Six strictly correlated electrons in a row of three model atoms

On a continuous line, the density ρ is a sum of normalized peaks, with weights 1.75 for exp(−3|x|), 2 for exp(−|x − 3|) and 2.25 for exp(−1.5|x − 6|). Pairs at distance d repel with w = 1/d − 1/√(d² + 16). V is the least mean repulsion of any plan, a joint distribution of the six positions with density ρ.

Bounds on the repulsion are rounded outwards (lower ones down, upper ones up). Gaps come from the printed numbers.

Let N(x) be the mean number to the left of x. For falling, convex w, Seidl's plan is optimal (Colombo, De Pascale and Di Marino): draw t uniformly from (0, 1), and put the electrons where N(x) = t, t + 1, t + 2, t + 3, t + 4 and t + 5. It keeps the count in every interval as steady as whole numbers allow. Here the electrons' territories meet at x = 0.03, 1.63, 3.26, 5.23 and 6.11.

To bound its energy, cut t into K equal slices. Since w is convex, a pair's mean repulsion in a slice is at least w at its mean distance (Jensen), and at most the chord of w there, drawn across all distances that the positions' ranges allow (w at the least, if they are unbounded). For K = 5, with the chords from unrounded positions:
t | ranges of the positions | mean positions | repulsion ≥ | ≤
0 to 0.2 | −∞ to −0.54, 0.03 to 0.12, 1.63 to 2.20, 3.26 to 3.55, 5.23 to 5.50, 6.11 to 6.26 | −0.97, 0.07, 1.94, 3.40, 5.37, 6.18 | 3.48 | 4.59
0.2 to 0.4 | −0.54 to −0.29, 0.12 to 0.25, 2.20 to 2.56, 3.55 to 3.92, 5.50 to 5.70, 6.26 to 6.46 | −0.404, 0.182, 2.389, 3.724, 5.605, 6.353 | 4.39 | 4.77
0.4 to 0.6 | −0.29 to −0.15, 0.25 to 0.45, 2.56 to 2.83, 3.92 to 4.39, 5.70 to 5.86, 6.46 to 6.73 | −0.22, 0.34, 2.70, 4.15, 5.78, 6.58 | 4.38 | 4.76
0.6 to 0.8 | −0.15 to −0.05, 0.45 to 0.85, 2.83 to 3.04, 4.39 to 4.86, 5.86 to 5.99, 6.73 to 7.20 | −0.10, 0.62, 2.94, 4.63, 5.92, 6.94 | 3.78 | 4.16
0.8 to 1 | −0.05 to 0.03, 0.85 to 1.63, 3.04 to 3.26, 4.86 to 5.23, 5.99 to 6.11, 7.20 to ∞ | −0.01, 1.24, 3.15, 5.06, 6.05, 7.89 | 2.93 | 3.72

Averaging over the slices, with the last upper bound standing for V in gap/V:
K | V ≥ | V ≤ | gap/V | time
1 | 3.48 | no bound | – | 0.01 s
2 | 3.60 | 7.64 | 105% | 0.02 s
5 | 3.792 | 4.400 | 16% | 0.05 s
20 | 3.849 | 3.901 | 1.3% | 0.2 s
100 | 3.8559 | 3.8598 | 0.10% | 0.8 s
500 | 3.85653 | 3.85685 | 0.0083% | 4 s

The dual certificate is the Kantorovich potential u, whose slope at x is the leftward force from the other electrons when one is at x. With u(−∞) = 0, uncertified and from unrounded positions:
x | ρ | N(x) | the others | u′ | u
−1 | 0.15 | 0.062 | 0.1, 1.8, 3.3, 5.3, 6.2 | 1.03 | 0.99
0 | 2.7 | 0.925 | 1.3, 3.2, 5.1, 6.1, 7.9 | 0.65 | 3.23
1 | 0.27 | 1.842 | 0.0, 3.1, 5.0, 6.0, 7.4 | −0.64 | 1.44
2 | 0.38 | 2.118 | −0.7, 0.1, 3.4, 5.4, 6.2 | 0.21 | 1.33
3 | 1.0 | 2.762 | −0.1, 0.7, 4.8, 6.0, 7.1 | 0.17 | 1.65
4 | 0.45 | 3.438 | −0.3, 0.3, 2.6, 5.7, 6.5 | −0.14 | 1.49
5 | 0.51 | 3.866 | 0.0, 1.1, 3.1, 6.0, 7.5 | 0.76 | 1.75
6 | 1.7 | 4.825 | 0.0, 0.9, 3.1, 4.9, 7.3 | −0.38 | 2.77
7 | 0.39 | 5.731 | −0.1, 0.7, 3.0, 4.7, 5.9 | −1.10 | 1.20
8 | 0.091 | 5.937 | 0.0, 1.4, 3.2, 5.1, 6.1 | −0.38 | 0.54
9 | 0.021 | 5.985 | 0.0, 1.6, 3.2, 5.2, 6.1 | −0.16 | 0.28

Moving the peaks, with their shapes fixed (K = 200):
centres | V ≥ | V ≤
0, 1.5, 3 | 7.1671 | 7.1683
0, 2.25, 4.5 | 5.0160 | 5.0173
0, 4.5, 9 | 2.8158 | 2.8171
0, 6, 12 | 2.4438 | 2.4450